Is Seidl's plan optimal for four electrons with a softened Coulomb repulsion?

On a continuous line, the unit cells from x = 0 to 13 have constant densities ρ = A 0.1, B 0.1, C 0.2, D 0.3, E 0.4, F 0.6, G 0.6, H 0.6, J 0.4, K 0.3, L 0.2, M 0.1, P 0.1. Pairs at distance d repel with w = 1/√(d² + 9). V is the least mean repulsion of any plan, a joint distribution of the 4 positions with density ρ.

Bounds on V are rounded outwards (lower ones down, upper ones up), and percentages come from the printed numbers. Numbers after “at least” are rounded down, and those after “within” up, as is the constant κ.

With ∫xρ = 26 and ∫x²ρ ≈ 197.733, the mean d² of a pair is at most (2/3)(197.733 − 676/4) ≈ 19.16, which would need a fixed centre of mass. As w is falling and convex in d², V ≥ 1.130.

The running totals of ρ are 0.1, 0.2, 0.4, 0.7, 1.1, 1.7, 2.3, 2.9, 3.3, 3.6, 3.8, 3.9, 4. Seidl's plan puts particles where they reach t, t + 1, t + 2 and t + 3, for t uniform in (0, 1), moving linearly through
t | positions | repulsion, at the unrounded positions
0 | 0, 4.75, 6.5, 8.25 | 1.224
0.1 | 1, 5, 6.67, 8.5 | 1.273
0.2 | 2, 5.17, 6.83, 8.75 | 1.327
0.3 | 2.5, 5.33, 7, 9 | 1.347
0.4 | 3, 5.5, 7.17, 9.33 | 1.361
0.6 | 3.67, 5.83, 7.5, 10 | 1.361
0.7 | 4, 6, 7.67, 10.5 | 1.347
0.8 | 4.25, 6.17, 7.83, 11 | 1.327
0.9 | 4.5, 6.33, 8, 12 | 1.273
1 | 4.75, 6.5, 8.25, 13 | 1.224
Integrating over t gives V ≤ 1.319381. The plan would be optimal if w were convex in d, but w is concave below d ≈ 2.12. The tangent at d = 3.82 stays under w down to 0, and using it on that stretch makes w convex and gives V ≥ 1.291757. The two differ because neighbours come within 1.67.

A plan on cell centres becomes a continuous one, with the same distances, when all particles slide together across their cells. This one gives V ≤ 1.3260:
probability | cells | d | repulsion, rounded
0.1 | AFGJ | 5, 6, 8, 1, 3, 2 | 0.1715 + 0.1491 + 0.1170 + 0.3162 + 0.2357 + 0.2774 = 1.2669
0.1 | BFHJ | 4, 6, 7, 2, 3, 1 | 0.2000 + 0.1491 + 0.1313 + 0.2774 + 0.2357 + 0.3162 = 1.3097
0.2 | CFHK | 3, 5, 7, 2, 4, 2 | 0.2357 + 0.1715 + 0.1313 + 0.2774 + 0.2000 + 0.2774 = 1.2933
0.1 | DFHK | 2, 4, 6, 2, 4, 2 | 0.2774 + 0.2000 + 0.1491 + 0.2774 + 0.2000 + 0.2774 = 1.3813
0.2 | DGGL | 3, 3, 7, 0, 4, 4 | 0.2357 + 0.2357 + 0.1313 + 0.3333 + 0.2000 + 0.2000 = 1.3360
0.1 | EEJJ | 0, 4, 4, 4, 4, 0 | 0.3333 + 0.2000 + 0.2000 + 0.2000 + 0.2000 + 0.3333 = 1.4666
0.1 | EFHM | 1, 3, 7, 2, 6, 4 | 0.3162 + 0.2357 + 0.1313 + 0.2774 + 0.1491 + 0.2000 = 1.3097
0.1 | EGHP | 2, 3, 8, 1, 6, 5 | 0.2774 + 0.2357 + 0.1170 + 0.3162 + 0.1491 + 0.1715 = 1.2669

For a lower bound, take any plan and round each coordinate up or down at random, independently and without bias, to a mesh of spacing h. That adds a variance of h²/6 on average, so if w″ ≤ κ the repulsion rises by at most κh²/6 for each pair, or κh² in all. Here w″ peaks at d² = 13.5, and κ = 0.0075 suffices. Whatever the plan, each cell's weight goes equally to its ends, giving node occupations m. So for any potential u on the nodes, the rounded plan costs at least the mesh bound, Σmu + min(repulsion − Σu), minimized over all their configurations. For h = 1, with an optimal u rounded:
x = 0, 1, 2, 3, 4, 5, 6, 7, 8, 9, 10, 11, 12, 13: m = 0.05, 0.1, 0.15, 0.25, 0.35, 0.5, 0.6, 0.6, 0.5, 0.35, 0.25, 0.15, 0.1, 0.05; u = 0.013, 0.0709, 0.1433, 0.2298, 0.3249, 0.4047, 0.439, 0.4305, 0.3916, 0.3074, 0.2123, 0.1303, 0.0579, 0
Rounded down, Σmu is 1.30625 and the minimum is 0.00728, with particles at 5, 5, 8 and 11.

Finer meshes, with upper bounds from sliding plans across cells of side h (the best of which stands for V in gap/V), give
h | nodes | mesh bound | κh², rounded up | V ≥ | V ≤ | gap/V | time
1 | 14 | 1.3135 | 0.0075 | 1.3060 | 1.3260 | 1.5% | 0.03 s
1/2 | 27 | 1.3172 | 0.0019 | 1.3153 | 1.3199 | 0.35% | 0.06 s
1/4 | 53 | 1.31803 | 0.00047 | 1.31756 | 1.31879 | 0.093% | 0.4 s
1/8 | 105 | 1.318230 | 0.000118 | 1.318112 | 1.318414 | 0.023% | 3 s

In the finest mesh plan, particles can coincide, and the centre of mass has variance 0.59, against 0.74 in Seidl's. A particle's mean distance to its nearest neighbour, by its cell, is (uncertified)
cell | A | B | C | D | E | F | G | H | J | K | L | M | P
Seidl's plan | 4.38 | 3.58 | 2.83 | 2.25 | 1.83 | 1.67 | 1.68 | 1.67 | 1.83 | 2.25 | 2.83 | 3.58 | 4.38
mesh plan | 4.52 | 3.69 | 3.01 | 2.44 | 1.28 | 1.74 | 1.19 | 1.74 | 1.28 | 2.44 | 3.01 | 3.69 | 4.52

The best of these bounds are 1.318112 ≤ V ≤ 1.318414, so Seidl's plan is too high by at least 0.073%. Changing the range in w = 1/√(d² + s), and taking the better of the mesh h = 1/8 and the bounds from Seidl's plan:
s | V ≥ | V ≤ | Seidl's plan | which is
1 | 1.8845 | 1.8846 | 1.8846 | optimal, as the tangent at d = 1.28 leaves w unchanged at all its distances
4 | 1.57968 | 1.58001 | 1.58001 | within 0.021%, but not proved optimal
25 | 0.96156 | 0.96167 | 0.96626 | too high by at least 0.47%
81 | 0.607904 | 0.607935 | 0.610977 | too high by at least 0.50%